Weighted cluster bounds for the Hubbard model on the triangular lattice at n = 5/3

Spin-½ electrons move on an infinite two-dimensional lattice. The bond vectors, in the lattice basis, are (1,0), (0,1), (1,1). Each site has six bonds.

  H = −Σ_bonds t T_ij + Σ_sites U d_i,

with T_ij = Σ_σ (c†_iσ c_jσ + h.c.), n_i = n_i↑ + n_i↓ and d_i = n_i↑ n_i↓. Here t = 1 and U = 2. There are n = 5/3 electrons per site, and e is the ground-state energy per site. How well do clusters of 2 to 8 sites, and stars, bound e from below?

Bounds are rounded outwards (lower ones down, upper ones up), and levels are rounded down unless marked “about”; a tiny safety margin can shift even round values. Unless stated otherwise, gaps and percentages come from the printed numbers.

Single bonds. Sharing each site's terms equally among its bonds writes H as a sum of two-site operators h.
  3 per cell: h = −T_12 + (1/3)(d_1 + d_2). Its covalent and even ionic singlets form [[0, −2], [−2, 1/3]]. With N = 0 to 4 electrons the lowest levels are 0, −1, 1/6 − (1/6)√145 ≥ −1.8403, −2/3 and 2/3.
A bond holds N = 10/3 on average, and the cheapest mixture has N = 3 and 4, with weights 2/3 and 1/3, so e ≥ 3 × [2/3 × (−0.6667) + 1/3 × (0.6666)] = −0.6668.

Stars. Give each site its own terms, with μ = 4, and half of each of its bonds. Its neighbours then enter through a single orbital 2, with hopping ½√(Σt²).
  Σt² = 6 × 1², so h = −√1.5 T_12 + 2 d_1 − 4 n_1, with lowest levels 0, −2 − 0.5√22 ≥ −4.3453, −7.1143, −5 − 0.5√10 ≥ −6.5812 and −6 for N = 0 to 4.
So e ≥ −7.1143 + 4 × 5/3 ≥ −0.4477.

Upper bounds come from trial states. Uncorrelated sites, filled at random so as to minimize just the on-site terms, have energy 4/3. A Hartree–Fock state with no appreciable local spins and about equal densities on all sites gives e ≤ 0.5243. Separate strips holding 5/6 of the bonds, in matrix-product states of bond dimension 50, give e ≤ 0.5980. A gap is the distance from a lower bound to 0.5243, relative to the energy 4/3 − 0.5243 ≈ 0.8090 gained over the uncorrelated sites.

Anderson's clusters. Averaging a ground state over the lattice's symmetries keeps its energy and gives equivalent terms equal means. So if a cluster operator h has the same total coefficient, for each type of term, as one cell of H − μ Σ n_i, then e − (5/3)μ = ⟨h⟩, which is at least the lowest level λ of h over all sectors of particle number and Sᶻ. Each bound has its own best μ, and a cluster's means refer to a mixture of the lowest states of h with the right density. The table gives the lower bound on e when each total is shared equally, and when the shares are optimized. Sites are named by position, so 10 is the site at (1,0).
row | sites | shape | bonds | largest sector | equal weights | optimized | gap | seconds
(a) | 00 01 11 | triangle | 3 | 9 | 0.3333 | 0.3333 | 24% | <0.1
(b) | 00 01 10 11 | two triangles | 5 | 36 | 0.1196 | 0.3333 | 24% | <0.1
(c) | 00 01 02 11 12 | three triangles | 7 | 100 | 0.2190 | 0.3333 | 24% | <0.1
(d) | 00 01 02 11 12 22 | four triangles | 9 | 400 | 0.2546 | 0.3333 | 24% | 0.1
(e) | 00 01 10 11 12 21 | four triangles | 9 | 400 | 0.1763 | 0.3492 | 22% | 0.2
(f) | 00 01 10 11 12 21 22 | six triangles | 12 | 1225 | 0.2366 | 0.3576 | 21% | 0.5
(g) | 00 01 02 10 11 12 21 22 | seven triangles | 14 | 4900 | 0.2512 | 0.3632 | 20% | 7
With equal weights (b), (c), (d), (e), (f) and (g) each lose to some smaller cluster. Optimized, (e) with 6 sites beats every equal-weight row.

Number the sites as listed, from 1. Row (b) has bonds 12 13 14 24 34. Its optimized weights, at μ = 5, round to
  h = −2(T_12 + T_13 + T_24 + T_34)/4 − T_14 + 0.75(d_1 + d_4)/2 + 1.25(d_2 + d_3)/2 − 2.75(n_1 + n_4)/2 − 2.25(n_2 + n_3)/2.
With 0, 1, 2, … electrons the lowest levels are about 0.00, −2.93, −5.74, −6.80, −7.59, −7.82, −8.000, −8.000, −8.000. The proved minimum gives e ≥ −8.0001 + 5 × 5/3 ≥ 0.3332. Keeping more decimals of the minimum gives 0.3333.

Row (e) has bonds 12 13 14 24 25 34 36 45 46. Its optimized weights, at μ = 4.73, round to
  h = −0.53(T_12 + T_13)/2 − 0.51 T_14 − 0.96(T_24 + T_34)/2 − 0.5(T_25 + T_36)/2 − 0.5(T_45 + T_46)/2 + 1.04 d_1 + 0.96(d_5 + d_6)/2 − 1.46 n_1 − 0.97(n_2 + n_3)/2 − 0.96 n_4 − 1.34(n_5 + n_6)/2.
The levels are about 0.00, −2.15, −4.18, −5.07, −5.91, −6.64, −7.18, −7.41, −7.529, −7.535, −7.540, −7.535, −7.46. The proved minimum gives e ≥ −7.5400 + 4.73 × 5/3 ≥ 0.3433. A separate certificate, not shown, has less rounded coefficients, and its own minimum over all particle numbers gives 0.3492.

Row (f) has bonds 12 13 14 24 25 34 36 45 46 47 57 67. In its certificate, at μ = 4.64, h is the sum over rows of the coefficient times the average of the operators.
operators | equal share | mean at equal shares (uncertified) | optimized coefficient, rounded
T_ij, total −3:
  T_12, T_13, T_25, T_36, T_57, T_67 | 1/2 | 0.63 | −1.03
  T_14, T_24, T_34, T_45, T_46, T_47 | 1/2 | 0.13 | −1.97
d_i, total 2:
  d_1, d_2, d_3, d_5, d_6, d_7 | 6/7 | 0.67 | 1.97
  d_4 | 1/7 | 0.77 | 0.03
n_i, total −4.64:
  n_1, n_2, n_3, n_5, n_6, n_7 | 6/7 | 1.65 | −3.66
  n_4 | 1/7 | 1.77 | −0.98
The levels are about 0.00, −1.77, −3.52, −4.28, −5.04, −5.71, −6.37, −6.68, −6.97, −7.19, −7.368, −7.376, −7.376, −7.342, −7.28. The proved minimum gives e ≥ −7.3765 + 4.64 × 5/3 ≥ 0.3568. A separate certificate with less rounded coefficients gives 0.3576. Equal weights let ⟨T_12⟩ exceed ⟨T_14⟩ by 0.50, and the optimum brings both to about 0.33.

Reweighting (f) gains 0.1210, or 42% of its gap at equal weights. By the unrounded bounds of separate runs, reweighting only T_ij gives 27% of that gain, only n_i gives 6% and only d_i gives 5%. Reweighting all but T_ij gives 8%, all but n_i gives 86% and all but d_i gives 99%.

The gap 0.1667 of (f) splits among the terms of H by the difference of their uncertified means:
term | coefficient per site | mean in the bound | in the best trial state | part of the gap
T_ij | −3 | 0.3307 | 0.2882 | 0.128
d_i | 2 | 0.6748 | 0.6944 | 0.039

Result: 0.3632 ≤ e ≤ 0.5243, a gap of 20%. The lower bound comes from row (g), by a separate certificate that is not shown.